Sharing out the kinetic energy in He₄H₂⁹⁺ as a piece of the body-centred cubic lattice

Nuclei 1–6, of charges 2, 2, 2, 1, 2, 1, are fixed at (0,2,1), (1,1,0), (1,1,2), (2,0,3), (2,2,1) and (3,3,2), in units of 0.6/√3. An electron in ℝ³, at distances r₁, …, r₆ from them, has H = −½Δ − 2/r₁ − 2/r₂ − 2/r₃ − 1/r₄ − 2/r₅ − 1/r₆ in atomic units. How well do fragments of fewer than 6 nuclei bound its ground energy E from below?

Bounds are rounded outwards (lower ones down, upper ones up). Gaps, and the percentages of them closed, come from the printed bounds.

The point group C₂ makes the sites within {1,2}, {3,5} and {4,6} equivalent. The distances are
site | to 1 | to 2 | to 3 | to 4 | to 5 | to 6
1 | 0 | 0.6 | 0.6 | 1.2 | 0.693 | 1.15
3 | 0.6 | 0.693 | 0 | 0.6 | 0.6 | 0.980
4 | 1.2 | 1.15 | 0.6 | 0 | 0.980 | 1.15

If H is an average of Hamiltonians with charges on fewer sites, E is at least the average of their ground energies, since H's ground state is a trial state for each of these fragments. If each fragment's weight is shared among its images under C₂, it's enough to match the total charges 4 on {1,2}, 4 on {3,5} and 2 on {4,6}. Single atoms do best with charge 10 each and the weights 2/5, 2/5 and 1/5, which gives E ≥ −50. For more sites, a search with linear programs picks weights, and charges in steps of 0.5. Beyond pairs it skips some sets of sites, favouring the most spread out. Pairs are certified in spheroidal coordinates, larger fragments by Birman–Schwinger.

With nearest-neighbour pairs:
−½Δ − 5/r₁ − 5/r₂ (sites 0.6 apart) ≥ −22.78, weight 1/5
−½Δ − 5/r₁ − 5/r₃ (sites 0.6 apart) ≥ −22.78, weight 2/5
−½Δ − 5/r₃ − 5/r₄ (sites 0.6 apart) ≥ −22.78, weight 2/5
The charges add up: (1/5)(10) + (2/5)(5) = 4 on {1,2}; (2/5)(5) + (2/5)(5) = 4 on {3,5}; (2/5)(5) = 2 on {4,6}. So E ≥ −(1/5)(22.78) − (2/5)(22.78) − (2/5)(22.78) ≥ −22.78.

With all pairs:
−½Δ − 5/r₁ − 5/r₄ (sites 1.2 apart) ≥ −16.97, weight 1/5
−½Δ − 5/r₁ − 5/r₅ (sites 0.693 apart) ≥ −21.27, weight 3/5
−½Δ − 5/r₃ − 5/r₆ (sites 0.980 apart) ≥ −18.26, weight 1/5
The charges add up: (1/5)(5) + (3/5)(5) = 4 on {1,2}; (3/5)(5) + (1/5)(5) = 4 on {3,5}; (1/5)(5) + (1/5)(5) = 2 on {4,6}. So E ≥ −(1/5)(16.97) − (3/5)(21.27) − (1/5)(18.26) ≥ −19.81.

With triples:
−½Δ − 2.5/r₁ − 3/r₂ − 3/r₃ (sites 0.6, 0.6, 0.693 apart) ≥ −14.77, weight 4/15
−½Δ − 3/r₁ − 2.5/r₃ − 3/r₅ (sites 0.6, 0.693, 0.6 apart) ≥ −14.77, weight 1/15
−½Δ − 3.5/r₁ − 3/r₃ − 3.5/r₅ ≥ −18.50, weight 1/6
−½Δ − 3.5/r₁ − 4/r₄ − 3.5/r₅ (sites 1.2, 0.693, 0.980 apart) ≥ −16.49, weight 1/2
The charges add up: (4/15)(5.5) + (1/15)(3) + (1/6)(3.5) + (1/2)(3.5) = 4 on {1,2}; (4/15)(3) + (1/15)(5.5) + (1/6)(6.5) + (1/2)(3.5) = 4 on {3,5}; (1/2)(4) = 2 on {4,6}. So E ≥ −(4/15)(14.77) − (1/15)(14.77) − (1/6)(18.50) − (1/2)(16.49) ≥ −16.26.

With quadruples:
−½Δ − 2.5/r₁ − 3/r₂ − 3/r₃ − 3.5/r₆ (sites 0.6, 0.6, 1.15, 0.693, 1.2, 0.980 apart) ≥ −18.19, weight 1/15
−½Δ − 2.5/r₁ − 3/r₂ − 3/r₃ − 4/r₆ ≥ −18.75, weight 2/5
−½Δ − 2.5/r₁ − 2/r₃ − 0.5/r₄ − 2.5/r₅ (sites 0.6, 1.2, 0.693, 0.6, 0.6, 0.980 apart) ≥ −11.78, weight 1/3
−½Δ − 3/r₁ − 2.5/r₃ − 3/r₅ (sites 0.6, 0.693, 0.6 apart) ≥ −14.77, weight 1/5
The charges add up: (1/15)(5.5) + (2/5)(5.5) + (1/3)(2.5) + (1/5)(3) = 4 on {1,2}; (1/15)(3) + (2/5)(3) + (1/3)(4.5) + (1/5)(5.5) = 4 on {3,5}; (1/15)(3.5) + (2/5)(4) + (1/3)(0.5) = 2 on {4,6}. So E ≥ −(1/15)(18.19) − (2/5)(18.75) − (1/3)(11.78) − (1/5)(14.77) ≥ −15.60.

All 6 nuclei together, with 10 Sturmian shells each, give −14.973 ≤ E ≤ −14.954 in 2.6 s. Gaps are measured from −14.954.
fragments | site sets tried | lower | gap/(−E) | previous gap closed | added time
atoms | 3 | −50 | 234% | – | –
nearest-neighbour pairs | 4 | −22.78 | 52% | 78% | 0.3 s
all pairs | 9 | −19.81 | 32% | 38% | 0.3 s
triples | 8 | −16.26 | 8.7% | 73% | 15 s
quadruples | 8 | −15.60 | 4.3% | 51% | 17 s

By weight, the chosen pairs are 0.852 apart, against 0.853 over all 15 pairs. Searching again without one pair and its equivalents takes −19.81 to −20.46 for {1,5}, −19.86 for {1,4} and −19.86 for {3,6}. The pair bound lets each fragment choose its own state, with these uncertified moments:
state | ⟨−½Δ⟩ | ⟨1/r⟩ at 1,2 | ⟨1/r⟩ at 3,5 | ⟨1/r⟩ at 4,6
{1,4}, charges 5, 5 | 11.5 | 2.84 | – | 2.84
{1,5}, charges 5, 5 | 11.3 | 3.25 | 3.25 | –
{3,6}, charges 5, 5 | 11.0 | – | 2.93 | 2.93
all 6 | 4.7 | 2.07 | 2.29 | 1.14
On average they pay 11.3 of kinetic energy for 31.1 of attraction, where the real state pays 4.7 for 19.7.